Ground-state bootstrap of three coupled Kerr oscillators with two-photon driving

Bosonic modes a, b and c have, with no cut-off on the number of quanta,
  H = a†²a² + 2a†a − 0.25(a†² + a²) + 2b†²b² + 2b†b + c†²c² + c†c − 0.5(c†² + c²) + 0.25(a†²b² + b†²a²) + 0.5(a†c† + ac).
Bound its lowest eigenvalue E₀ on both sides.

Bounds, including derived ones, are rounded outwards (lower ones down, upper ones up). Widths and growth factors come from the printed numbers, and keep two significant digits.

Means are taken in a ground state, averaged over b → −b, (a, c) → (−a, −c) and complex conjugation, so they are real. The equations of motion are
  [a, H] = 2a†a² + 0.5a†b² − 0.5a† + 2a + 0.5c†
  [b, H] = 0.5b†a² + 4b†b² + 2b
  [c, H] = 2c†c² + 0.5a† − c† + c
Stationarity, ⟨[O, H]⟩ = 0, gives
  O = a²: 4⟨a†a³⟩ + ⟨a†ab²⟩ + 6⟨a²⟩ − ⟨a†a⟩ + ⟨c†a⟩ + 0.5⟨b²⟩ − 0.5 = 0
  O = b²: ⟨b†a²b⟩ + 8⟨b†b³⟩ + 0.5⟨a²⟩ + 8⟨b²⟩ = 0
  O = c²: 4⟨c†c³⟩ + ⟨c†a⟩ + 4⟨c²⟩ − 2⟨c†c⟩ − 1 = 0
  O = b†²a²: 4⟨a†b†²a³⟩ − ⟨a†²b†a²b⟩ − 8⟨b†³a²b⟩ + ⟨a†b†²ab²⟩ − 0.5⟨a†²a²⟩ − 2⟨b†²a²⟩ − ⟨a†ab²⟩ + ⟨b†²c†a⟩ + 0.5⟨b†²b²⟩ − 0.5⟨b²⟩ = 0
  O = ac: 2⟨a†a²c⟩ + 0.5⟨b†²c†a⟩ + 2⟨c†ac²⟩ + 0.5⟨a†a⟩ + 3⟨ac⟩ − 1.5⟨c†a⟩ + 0.5⟨c†c⟩ + 0.5 = 0
No operator lowers the ground energy, so ⟨O†[H, O]⟩ ≥ 0:
  O = a: −2⟨a†²a²⟩ − 0.5⟨b†²a²⟩ + 0.5⟨a²⟩ − 2⟨a†a⟩ − 0.5⟨ac⟩ ≥ 0
  O = a†: 2⟨a†²a²⟩ + 0.5⟨b†²a²⟩ − 0.5⟨a²⟩ + 6⟨a†a⟩ + 0.5⟨ac⟩ + 2 ≥ 0
  O = b: −0.5⟨b†²a²⟩ − 4⟨b†²b²⟩ − 2⟨b†b⟩ ≥ 0
  O = b†: 0.5⟨b†²a²⟩ + 4⟨b†²b²⟩ + 10⟨b†b⟩ + 2 ≥ 0
  O = a†a: −⟨b†²a²⟩ + ⟨a²⟩ − 0.5⟨ac⟩ ≥ 0
  O = a†b: −0.5⟨a†b†²a³⟩ + 2⟨a†²b†a²b⟩ + 0.5⟨b†³a²b⟩ − 4⟨a†b†²ab²⟩ − 0.5⟨b†a²b⟩ − 0.5⟨b†²a²⟩ + 4⟨a†b†ab⟩ + 0.5⟨b†abc⟩ − 4⟨b†²b²⟩ ≥ 0

For a short certificate, H equals −0.257 + 2(b†)(b) + Σ v†Gv, where the positive pivots of G's Gaussian elimination show that it is a sum of squares:
  v = (c², b², a², 1), G = [1, 0, 0, −0.291; 0, 2, 0.25, 0; 0, 0.25, 1, −0.098; −0.291, 0, −0.098, 0.099], pivots ≈ 1.0, 2.0, 0.97, 0.0044
    v†Gv = a†²a² + 0.25(a†²b² + b†²a²) + 2b†²b² + c†²c² − 0.098(a†² + a²) − 0.291(c†² + c²) + 0.099
  v = (c, a, c†, a†), G = [0.884, 0.067, −0.209, 0.157; 0.067, 1.958, 0.343, −0.152; −0.209, 0.343, 0.116, −0.067; 0.157, −0.152, −0.067, 0.042], pivots ≈ 0.88, 2.0, 6.5×10⁻⁴, 2.8×10⁻⁴
    v†Gv = −0.152(a†² + a²) + 2a†a + 0.5(a†c† + ac) − 0.209(c†² + c²) + c†c + 0.158
So E₀ ≥ −0.257.

By themselves, squares O†O with O above degree 2 add nothing, since their leading terms can't cancel. They count in the rows that impose both ⟨O†O⟩ ≥ 0 and ⟨O†[H, O]⟩ ≥ 0. The table has the least and greatest ⟨H⟩ that the constraints allow, for all O up to a degree, from exactly checked semidefinite duals. The width between them is relative to 0.235, the best upper bound's gain over the best coherent state, whose energy is about −0.0069.

constraints | free moments | lower | upper | width | seconds
squares only | 46 | −0.2512 | none | — | 0.07
both, degree 2 | 85 | −0.2486 | −0.210 | 0.16 | 0.3
both, degree 3 | 286 | −0.242337035 | −0.2423351 | 8.2×10⁻⁶ | 13

A trial state with 18 oscillator states a mode gives E₀ ≤ −0.242336950. With constraints left out at degree 3, each bound's distance from the opposite end of the best interval, [−0.242337035, −0.242336950], grows by the factor in brackets:

restriction | lower | upper
O above degree 2 only annihilates | −0.24259 (×3000) | −0.2370 (×2800)
O above degree 2 has at most one creation operator | −0.2423392 (×26) | −0.24217 (×86)
no O above degree 2 mixes modes | −0.24247 (×1600) | −0.2397 (×1400)
⟨O†[H, O]⟩ ≥ 0 only to degree 2, stationarity kept | −0.24233708 (×1.5) | −0.24221 (×66)
⟨O†O⟩ only to degree 2 | −0.24274 (×4700) | −0.24218 (×81)

With ⟨H⟩ at most the trial state's energy, the constraints bound other means, beside uncertified values.

mean of | certified at degree 3 | an optimum with squares only
a†a | [0.04070, 0.04071] | 0.046
b†b | [0.00003785, 0.00003806] | 0 within 10⁻⁴
c†c | [0.10062, 0.10063] | 0.11
a†²a² | [0.01019, 0.01020] | 0.010
a†² + a² | [0.19268, 0.19269] | 0.20
a†b†ab | [0.00000385, 0.00000405] | 0 within 10⁻⁴

The best coherent state, rounded to a = 0.1, b = 0 and c = −0.3, gives E₀ ≤ −0.006. On the Fock states |0, 0, 0⟩, |0, 0, 2⟩, |1, 0, 1⟩, |1, 0, 3⟩, |2, 0, 0⟩,
  H = [0, −0.5√2, 0.5, 0, −0.25√2; −0.5√2, 4, 0, 0.5√3, 0; 0.5, 0, 3, −0.5√6, 0; 0, 0.5√3, −0.5√6, 11, 0; −0.25√2, 0, 0, 0, 6],
and the vector (1, 0.17, −0.17, −0.03, 0.06) gives E₀ ≤ −0.226. The ratio ⟨a†²a²⟩/⟨a†a⟩² is in [6.1485, 6.1576], so the quanta are bunched. The variance of i(a† − a) is in [0.8887, 0.8888], below the vacuum's 1. The covariance of a†a and b†b is positive, in [0.00000230, 0.00000251].